Temple and Schur bounds for Fe₃Cr as a centred triangle

Site 1 is Cr³⁺ (s = 3/2); sites 2, 3, 4 are Fe³⁺ (s = 5/2). H = Σ J Sᵢ·Sⱼ over 6 bonds (model values, cm⁻¹):
J = 40 on 2–4, 3–4
J = 35 on 2–3
J = 24 on 1–2
J = 20 on 1–3, 1–4
Bound E(S), the lowest energy of total spin S, and find the ground state's spin.

Bounds are rounded outwards (lower ones down, upper ones up), and the squared elements w and the terms of Schur's sum are rounded up. Errors and differences come from the printed numbers.

With S(…) summing spins, H is H₀ = 35 S₂·S₃ + 40 S(2,3)·S₄ + 20 S₁·S(2,3,4) plus V = 4 S₁·S₂. If S(2,3) and S(2,3,4) have spins a and b, H₀ has Kambe's levels ε = −2.5 a(a+1) + 10 b(b+1) + 10 S(S+1) − 518.75. Also 4 S₁·S₂ ≥ −4×(3/2)×(5/2 + 1) = −21.

By Weyl, a sector's nth level is at least its nth ε − 21; ρ is this bound for n = 2. Its first Kambe state has ⟨H⟩ = η ≥ E, where each bond of V adds J × projection factors × the dot product of the groups it joins. V's squared elements w to other states follow from 6j symbols, and only nonzero ones are listed. Temple gives E ≥ η − Σw/(ρ − η) if η < ρ. The Schur complement gives E ≥ L if L < ρ and Σ w/(ε − 21 − L) ≤ η − L.

S = 0, 4 multiplets: (a, b) = (4, 3/2) at ε = −531.25, (3, 3/2) at −511.25, (2, 3/2) at −496.25, (1, 3/2) at −486.25.
  η = −531.25 + 4×(−15/4) = −546.25, and ρ = −532.25.
  To (3, 3/2) at −511.25: w = 4²×75/28 < 42.86
  Temple: E ≥ −546.25 − 42.86/14 ≥ −549.32.
  Schur: L = −548.84 works, as 42.86/16.59 ≤ 2.584 ≤ 2.59.

S = 1, 12 multiplets: (a, b) = (3, 1/2) at ε = −521.25, (4, 3/2) at −511.25, (2, 1/2) at −506.25, (3, 3/2) at −491.25, …
  η = −521.25 + 4×(4/3)×(−5/4) = −6335/12, between −527.917 and −527.916, and ρ = −532.25.
  To (4, 3/2) at −511.25: w = 4²×50/21 < 38.1
  To (2, 1/2) at −506.25: w = 4²×75/16 = 75
  To (3, 3/2) at −491.25: w = 4²×25/18 < 22.23
  To (2, 3/2) at −476.25: w = 4²×15/28 < 8.572
  Temple fails, as η ≥ ρ.
  Schur: L = −539.87 works, as 38.1/7.62 + 75/12.62 + 22.23/27.62 + 8.572/42.62 ≤ 5 + 5.943 + 0.805 + 0.202 = 11.95 ≤ 11.953.

Diagonalization certifies −547.8073 ≤ E(0) ≤ −547.8072. Errors from that upper end, relative to η − E ≈ −546.25 + 547.8072 = 1.5572, with Schur and Ritz keeping the lowest Kambe states exactly:
  Weyl: ≥ −552.25 (285%)
  Temple: ≥ −549.32 (97.1%)
  1 state: ≥ −548.84 (66%), ≤ −546.25 (100%)
  2 states: ≥ −547.874 (4.3%), ≤ −547.70 (6.9%)
  3 states: ≥ −547.8102 (0.19%), ≤ −547.8028 (0.28%)
Second-order perturbation theory, −546.25 − 42.86/20 ≈ −548.39, is too low by 37% of η − E.

For other spins Weyl gives E(2) ≥ −502.25 from (3, 1/2), E(3) ≥ −432.25 from (4, 3/2), E(4) ≥ −327.25 from (5, 5/2), and no less for the rest. So S = 0 is lowest, by between −539.87 + 547.8072 = 7.9372 and −527.916 + 547.8073 = 19.8913 cm⁻¹.